Weighted clusters for the spin-1/2 XXZ model on a modulated dice lattice, J = (1, 0.5, 0.2), Δ = 1.5

Spins 1/2 sit on an infinite dice lattice with a periodic pattern of couplings. Its 2D cell has nine sites (A1, A2, B, C1 to C6), and C2(−1,0) is C2 shifted by (−1,0) cells. Each cell's 18 bonds form three symmetry classes:
class 1, J₁ = 1: A1–C2(−1,0), A1–C5, A1–C6, A2–C1(1,−1), A2–C3, A2–C4 (making three-arm stars)
class 2, J₂ = 0.5: A1–C1, A1–C3(−1,0), A1–C4, A2–C2(0,−1), A2–C5(1,0), A2–C6 (making three-arm stars)
class 3, J₃ = 0.2: B–C1, B–C2, B–C3, B–C4(0,1), B–C5(0,1), B–C6 (making six-arm stars)
H = Σ J (SˣᵢSˣⱼ + SʸᵢSʸⱼ + Δ SᶻᵢSᶻⱼ) counts each bond once, with Δ = 1.5 and ħ = 1. Bound the ground-state energy per site, e.

Bounds are rounded outwards (lower ones down, upper ones up). Gaps and percentages come from the printed numbers.

Let t₁, t₂, t₃ be the means of ⟨SˣSˣ + SʸSʸ⟩ over each class and z₁, z₂, z₃ those of ⟨SᶻSᶻ⟩ over each class. Then e = (2/3)t₁ + (1/3)t₂ + (2/15)t₃ + z₁ + 0.5 z₂ + 0.2 z₃. One bond splits by its total Sᶻ, with levels −0.875, 0.125, 0.375 in class 1; −0.4375, 0.0625, 0.1875 in class 2; −0.175, 0.025, 0.075 in class 3. Term by term, e ≥ −(2/3) × 0.875 − (2/3) × 0.4375 − (2/3) × 0.175 > −0.9917.

Any state bounds e from above. These repeat a unit along the given cell vectors, perhaps with commuting or disjoint gates on top, so that interval arithmetic can evaluate them on the infinite lattice.
optimized unit | repeated by | e ≤
nine unentangled spins | (1,0) (0,1) | −0.425 + 10⁻⁶
nine spins with 18 commuting gates exp(−iθSᶻSᶻ), one a bond, in local axes | (1,0) (0,1) | −0.4861
one 14-site and one 13-site cluster | (1,0) (1,−3) | −0.4812
one 14-site and one 13-site cluster joined by six 4-site and one 2-site gate | (1,0) (1,−3) | −0.4875

For Anderson's cluster bound, spread one cell's total couplings, 6 for t₁, 3 for t₂, 1.2 for t₃, 9 for z₁, 4.5 for z₂ and 1.8 for z₃, over the matching terms in a cluster, to make an operator W. Averaged over its symmetry copies, ⟨W⟩ = 9e in the ground state, so e ≥ λ/9 for its lowest eigenvalue λ. The weights can be tuned, and other terms added with weights that cancel over equivalent places, since neither changes that average. These are six of 50 clusters tried with tuned weights, each the best trade-off of bound and simplicity in its size range, except V, picked as a weaker contrast:
I, a square with two of its ten neighbours: A1, C1, B, C6, C4, C2(−1,0)
II, a class-2 bond with six of its seven neighbours: A1, C1, C6, B, C2(−1,0), A2(−1,1), C3(−1,0), C5
III, A1 with its six neighbours and three further sites: A1, C1, C4, C3(−1,0), C5, C6, C2(−1,0), B, B(−1,0), B(0,−1)
IV, a class-1 bond with its seven neighbours and three further sites: A1, C2(−1,0), C3(−1,0), B(−1,0), C1, A2(−1,1), C6, C5, C4, B, A2(−1,0), C6(−1,0)
V, a square with eight of its ten neighbours: A1, C4, A2, C6, C1, C2(0,−1), B, B(0,−1), C3, C5, C3(−1,0), C5(1,0)
VI, a class-1 bond with its seven neighbours and five further sites: A1, C2(−1,0), C3(−1,0), B(−1,0), C1, A2(−1,1), C6, C5, C4, C4(−1,1), B, A2(−1,0), C5(0,1), C6(−1,0)

The table has certified lower bounds on e, with the number of free weights in brackets. The gap is from a row's best bound to the best trial state's energy, relative to that energy's magnitude, 0.4875.
cluster | sites | bonds by class | equal weights | tuned weights | added pair terms | added four-site terms | gap | seconds
I | 6 | 2+2+2 | −0.5469 | −0.5399 (6) | −0.5386 (10) | none free | 10% | 0.2
II | 8 | 4+3+2 | −0.5330 | −0.5045 (12) | −0.5024 (24) | not run | 3.1% | 0.7
III | 10 | 3+3+6 | −0.5006 | −0.4968 (2) | −0.4966 (4) | not run | 1.9% | 0.4
IV | 12 | 5+6+5 | −0.5444 | −0.4937 (26) | −0.4917 (80) | not run | 0.86% | 39
V | 12 | 4+6+6 | −0.5290 | −0.5205 (10) | −0.5188 (26) | not run | 6.4% | 2
VI | 14 | 6+7+7 | −0.5262 | −0.4929 (34) | not run | not run | 1.1% | 56
On IV, tuned weights close 89% of the gap from −0.5444 and added pair terms 3.5%. The 10 sites of III beat the 12 of V by 0.0222.

Number the sites of III from 1 to 10. Each row's terms share its weight evenly.
for | terms | equal weight | mean in a ground state of that W | tuned weight
t₁ | 1–5, 1–6, 1–7 | 6 | −0.157 | 6
t₂ | 1–2, 1–3, 1–4 | 3 | −0.072 | 3
t₃ | 2–8, 3–10, 4–9 | 0.6 | −0.144 | 0.8
t₃ | 5–10, 6–8, 7–9 | 0.6 | −0.084 | 0.4
z₁ | 1–5, 1–6, 1–7 | 9 | −0.212 | 9
z₂ | 1–2, 1–3, 1–4 | 4.5 | −0.196 | 4.5
z₃ | 2–8, 3–10, 4–9 | 0.9 | −0.243 | −2.8
z₃ | 5–10, 6–8, 7–9 | 0.9 | −0.226 | 4.6
Equal weights let t₃ be −0.144 on 2–8 but −0.084 on the equivalent 5–10. Tuning gives these two terms the weights 0.27 and 0.13, and both means become −0.115 in a mixture of the tuned W's lowest states. For total Sᶻ = 0, 1, 2, 3, 4, W's lowest levels are −4.4407, −4.4706, −4.2782, −3.9330, −3.6105, and no other sector goes below the least of them. With these rounded weights, interval Cholesky factorization proves W ≥ −4.4706, so e ≥ −0.4968.

That optimum still tells apart operators that the lattice makes equivalent. Added terms equalize the set below, the best of up to four tried, using one of the two further free weights.
added terms | mean beforehand | weight
Sᶻ₃Sᶻ₈, Sᶻ₂Sᶻ₉, Sᶻ₄Sᶻ₁₀ | −0.220 | −0.96
Sᶻ₇Sᶻ₈, Sᶻ₅Sᶻ₉, Sᶻ₆Sᶻ₁₀ | −0.216 | 0.96
The eight earlier weights are now 6, 3, 0.63, 0.57, 9, 4.5, −1.95, 3.75. With this rounding, W ≥ −4.4690, so e ≥ −0.4966, a gain of 0.0002.

The best lower bound is the table's entry for IV with added pair terms, whose certificate isn't printed. So −0.4917 ≤ e ≤ −0.4875, which is 0.0625 to 0.0667 below the unentangled state's −0.425. Quantum Monte Carlo on 900 sites at temperature 1/40 gives an uncertified −0.4890 ± 0.0001, 64% of the way from the lower bound to the upper.
uncertified mean | optimum of cluster IV | best trial state | difference × coefficient in e
t₁ | −0.1472 | −0.1408 | 0.0043
t₂ | −0.0667 | −0.0585 | 0.0027
t₃ | −0.0912 | −0.0391 | 0.0069
z₁ | −0.2149 | −0.2205 | −0.0056
z₂ | −0.1977 | −0.2042 | −0.0033
z₃ | −0.2269 | −0.2319 | −0.0010
The last column adds up to 0.0040, which differs from cluster IV's gap of 0.0042 owing to rounding.

Retuning cluster IV, without added terms, at other values of Δ gives these bounds, beside some of its uncertified means:
Δ | e ≥ | z₁ | z₂ | z₃
0 | −0.3233 | −0.06 | −0.03 | −0.05
0.5 | −0.3524 | −0.07 | −0.03 | −0.06
1 | −0.3913 | −0.13 | −0.09 | −0.13
2 | −0.6181 | −0.23 | −0.22 | −0.24
2.5 | −0.7494 | −0.24 | −0.23 | −0.24
3.5 | −1.0210 | −0.24 | −0.24 | −0.25
Used as a trial state at another Δ, the original ground state has energy e + ((2/3)z₁ + (1/3)z₂ + (2/15)z₃)(Δ − 1.5), which can't be below that row's bound. Since e ≤ −0.4875, Δ = 2 gives (2/3)z₁ + (1/3)z₂ + (2/15)z₃ ≥ (−0.6181 + 0.4875)/0.5 ≥ −0.262 and Δ = 1 gives (2/3)z₁ + (1/3)z₂ + (2/15)z₃ ≤ (−0.3913 + 0.4875)/(−0.5) ≤ −0.192.